Spin-3/2 Ising model on the centred square lattice, with J₁, J₂, h and D

The infinite centred square lattice consists of the integer points (x, y), of type A where x + y is even and B where it is odd, with metric R² = x² + y². Each site has a doubled spin S = ±1 or ±3, and H = Σ J SᵢSⱼ + Σ D Sᵢ² − Σ h Sᵢ, counting each pair once, with couplings labelled by symmetry class.

class | R² | example | pairs per site
1 | 1 | (0,0) to (1,0), A–B | 2
2 | 2 | (0,0) to (1,1), A–A | 1

Bound the ground-state energy per site, E₀, for (J₁, J₂, h, D) = (3, 2, 41, 2), (−3, 1, 3, 1), (3, 2, 2, 3) and (4, 4, 1, 2).

With spatial averages M = ⟨S⟩, Q = ⟨S²⟩ and C = ⟨SᵢSⱼ⟩, the energy per site is E = 2J₁C₁ + J₂C₂ − (1/2)hM_A − (1/2)hM_B + (1/2)DQ_A + (1/2)DQ_B. An inequality that holds in every state of a small cluster can be averaged over all the cluster's symmetry images. That makes it a linear constraint on these moments in any configuration, periodic or not. Below, a, b, c, … are the values on a cluster's sites, in order, and brackets give the classes of their pairs. Each step adds a constraint that the last optimum violates, and minimizes E again. The steps were picked from a wider search, with the final certificate known.

For (3, 2, 41, 2), E = −(41/2)M_A − (41/2)M_B + Q_A + Q_B + 6C₁ + 2C₂. Term by term, E ≥ −193 at the moments (M_A, M_B, Q_A, Q_B, C₁, C₂) = (3, 3, 1, 1, −9, −9).
On the site a (1,0) [type B], ⟨(a−2)²⟩ = 4 − 4M_B + Q_B ≥ 1, as the sum is odd, so L₁ = 3 − 4M_B + Q_B ≥ 0. It was −8 at the last optimum; now linear programming gives E ≥ −185 at (3, 3, 1, 9, −9, −9).
On (0,0) [type A], (a−2)² ≥ 1 gives L₂ = 3 − 4M_A + Q_A ≥ 0. It was −8; now E ≥ −177 at (3, 3, 9, 9, −9, −9).
On (0,0), (1,0) [types AB; in class 1], (a+b−3)² ≥ 1 gives L₃ = 8 − 6M_A − 6M_B + Q_A + Q_B + 2C₁ ≥ 0. It was −28; now E ≥ −93 at (3, 3, 9, 9, 5, −9).
On (0,0), (1,1) [types AA; in class 2], (a+b−1)² ≥ 1 gives L₄ = −2M_A + Q_A + C₂ ≥ 0. It was −6; now E ≥ −171/2 at (0, 3, 9, 9, −4, −9).
On the sites of L₃, (2a+3b−8)² ≥ 1 gives L₅ = 63 − 32M_A − 48M_B + 4Q_A + 9Q_B + 12C₁ ≥ 0. It was −12; now E ≥ −83 at (0, 2, 9, 9, −7, −9).
On the sites of L₃, (2a+3b−6)² ≥ 1 gives L₆ = 35 − 24M_A − 36M_B + 4Q_A + 9Q_B + 12C₁ ≥ 0. It was −4; now E ≥ −745/9 at (1/3, 19/9, 9, 9, −17/3, −25/3).
On the sites of L₃, −3a − 3b + ab ≥ −9 in all 4² states, so L₇ = 9 − 3M_A − 3M_B + C₁ ≥ 0. It was −4; now E ≥ −190/3 at (0, 16/9, 9, 37/9, −11/3, −9).
On the sites of L₃, −2a − 6b + 3b² + 2ab ≥ −3 in all 4² states, so L₈ = 3 − 2M_A − 6M_B + 3Q_B + 2C₁ ≥ 0. It was −8/3; now E ≥ −63 at (0, 2, 9, 5, −3, −9).
On the right triangle a (0,0), b (1,0), c (1,1) [types ABA; ab, bc in class 1; ac in 2], (a+b+c−2)² ≥ 1 gives L₉ = 3 − 8M_A − 4M_B + 2Q_A + Q_B + 4C₁ + 2C₂ ≥ 0. It was −12; now E ≥ −123/2 at (0, 3, 9, 9, 0, −9).
The certificate is E + 123/2 = (13/16)L₁ + (13/8)L₄ + (21/4)L₇ + (3/16)L₉ + (3/4)(3 − M_B) + (9 − Q_A), in which no term is negative. From above, a search of periodic cells suggests S = −3 at (0,0); otherwise S = +3, with periods (2,0), (0,2) (4-site √2×√2 cell). Per cell SᵢSⱼ sums to 0 over 8 and −36 over 4 pairs, which matches the optimum, so E₀ = −123/2.
Relative to the ordering energy (a uniformly random configuration’s energy minus this one’s), 10 + 123/2 = 143/2, the gap went 184%, 173%, 162%, 44%, 34%, 30%, 30%, 2.6%, 2.1%, 0, and dropping one constraint reopens it to 4.8% (L₁), 13% (L₄), 28% (L₇) or 2.1% (L₉). For general couplings the multipliers are (h + 8D − 12J₁ − 4J₂)/16 on L₁, (4J₂ + h − 12J₁)/8 on L₄, (h − 4J₁ − 4J₂)/4 on L₇, (12J₁ + 4J₂ − h)/16 on L₉, (12J₁ + 12J₂ − h − 8D)/4 on (3 − M_B) and (2J₂ − D)/2 on (9 − Q_A). Varying h alone, the proof holds for 28 ≤ h ≤ 44.

For (−3, 1, 3, 1), E = −(3/2)M_A − (3/2)M_B + (1/2)Q_A + (1/2)Q_B − 6C₁ + C₂. With L₁ to L₉, E ≥ −119/2 at (0, 1, 9, 1, 9, −9).
On the sites of L₃, (a−b+1)² ≥ 1 gives L₁₀ = 2M_A − 2M_B + Q_A + Q_B − 2C₁ ≥ 0. It was −10; now E ≥ −57 at (3, 3, 9, 9, 9, −3).
On the sites of L₄, (a+b−3)² ≥ 1 gives L₁₁ = 4 − 6M_A + Q_A + C₂ ≥ 0. It was −8; now E ≥ −55 at (1, 1, 9, 9, 9, −7).
On the sites of L₄, −3a − 3b + ab ≥ −9 in all 4² states, so L₁₂ = 9 − 6M_A + C₂ ≥ 0. It was −4; now E ≥ −54 at (0, 0, 9, 9, 9, −9).
On the sites of L₉, (a−2b+c+1)² ≥ 1 gives L₁₃ = 2M_A − 2M_B + Q_A + 2Q_B − 4C₁ + C₂ ≥ 0. It was −18; now E ≥ −45 at (3, 3, 9, 9, 9, 9).
The certificate is E + 45 = (1/4)L₁₂ + (3/4)L₁₃ + (3/2)(3 − M_A) + (1/4)(9 − Q_A) + (9 − Q_B) + 3(9 − C₁). Take S = +3 everywhere. Per cell SᵢSⱼ sums to 36 over 4 and 18 over 2 pairs, which matches the optimum, so E₀ = −45.
Relative to the ordering energy, 5 + 45 = 50, the gap went 29%, 24%, 20%, 18%, 0, and dropping one constraint reopens it to 2.0% (L₁₂) or 18% (L₁₃). As C₂ = 9 + L₁₂ − 6(3 − M_A), and C₂ ≤ 9 always, any configuration within ε of E₀ has 9 − 4ε ≤ C₂ ≤ 9.

For (3, 2, 2, 3), E = −M_A − M_B + (3/2)Q_A + (3/2)Q_B + 6C₁ + 2C₂. With L₁ to L₁₃, E ≥ −54 at (−3, −3, 7, 1, −9, −9).
On the sites of L₃, (a+b+1)² ≥ 1 gives L₁₄ = 2M_A + 2M_B + Q_A + Q_B + 2C₁ ≥ 0. It was −22; now E ≥ −69/2 at (−3, 3/2, 9, 9, −15/2, −9).
On the sites of L₉, (2a+3b+2c)² ≥ 1 gives L₁₅ = −1 + 8Q_A + 9Q_B + 24C₁ + 8C₂ ≥ 0. It was −100; now E ≥ −88/7 at (−10/7, 3, 9, 9, −30/7, −43/7).
On the sites of L₉, (2a+3b+2c−2)² ≥ 1 gives L₁₆ = 3 − 16M_A − 12M_B + 8Q_A + 9Q_B + 24C₁ + 8C₂ ≥ 0. It was −64/7; now E ≥ −12 at (−2, 3, 9, 9, −6, −1).
On the sites of L₄, 3a + 3b + ab ≥ −9 in all 4² states, so L₁₇ = 9 + 6M_A + C₂ ≥ 0. It was −4; now E ≥ −320/27 at (−14/9, 65/27, 9, 9, −58/9, 1/3).
On the sites of L₉, (a+2b+c−1)² ≥ 1 gives L₁₈ = −2M_A − 2M_B + Q_A + 2Q_B + 4C₁ + C₂ ≥ 0. It was −4/27; now E ≥ −71/6 at (−3/2, 7/3, 9, 9, −19/3, 0).
On the sites of L₉, ab + ac + bc ≥ −9 in all 4³ states, so L₁₉ = 9 + 2C₁ + C₂ ≥ 0. It was −11/3; now E ≥ −10 at (1, −1, 7, 9, −8, 7).
The certificate is E + 10 = (1/8)L₁₅ + (1/2)L₁₈ + (1/2)L₁₉ + (5/8)(9 − Q_B). Take S = −3 at (0,0); S = −1 at (1,1); otherwise S = +3, with periods (2,0), (0,2) (4-site √2×√2 cell). Per cell SᵢSⱼ sums to −48 over 8 and 12 over 4 pairs, and the moments are (−2, 3, 5, 9, −6, 3), so E₀ = −10.
Relative to the ordering energy, 15 + 10 = 25, the gap went 176%, 98%, 10%, 8.0%, 7.4%, 7.3%, 0, and dropping one constraint reopens it to 6.3% (L₁₅), 1.6% (L₁₈) or 7.3% (L₁₉). The simpler choice of S = +3 on type A and S = −3 on type B has moments (3, −3, 9, 9, −9, 9), so the certificate's nonzero term is L₁₅ = 8, and it lies (1/8)·8 = 1 above the lower bound.

For (4, 4, 1, 2), E = −(1/2)M_A − (1/2)M_B + Q_A + Q_B + 8C₁ + 4C₂. With L₁ to L₁₉, E ≥ −296/11 at (−1/11, 5/11, 91/11, 1, −3/11, −93/11).
On the sites of L₉, (a+b+c)² ≥ 1 gives L₂₀ = −1 + 2Q_A + Q_B + 4C₁ + 2C₂ ≥ 0. It was −16/11; now E ≥ −53/2 at (0, 1, 9, 1, 0, −9).
The certificate is E + 53/2 = (3/16)L₄ + (1/16)L₁₇ + (1/4)L₁₈ + (47/16)L₁₉ + (9/32)L₂₀ + (7/32)(−1 + Q_B). Take S = −3 at (0,0); S = +3 at (1,1); otherwise S = +1, with periods (2,0), (0,2) (4-site √2×√2 cell). Per cell SᵢSⱼ sums to 0 over 8 and −36 over 4 pairs, which matches the optimum, so E₀ = −53/2.
Relative to the ordering energy, 10 + 53/2 = 73/2, the gap went 1.1%, 0, and dropping one constraint reopens it to 23% (L₁₉) or 1.1% (L₂₀). Dropping just L₄, L₁₇ or L₁₈ costs nothing. As M_B = 1 − (1/4)L₄ − (1/4)L₁₇ − (1/2)L₁₈ + (1/4)L₁₉ + (3/8)L₂₀ + (5/8)(−1 + Q_B), any configuration within ε of E₀ has 1 − 4ε ≤ M_B ≤ 1 + (20/7)ε.

The searches whose results were kept took 0.2 s.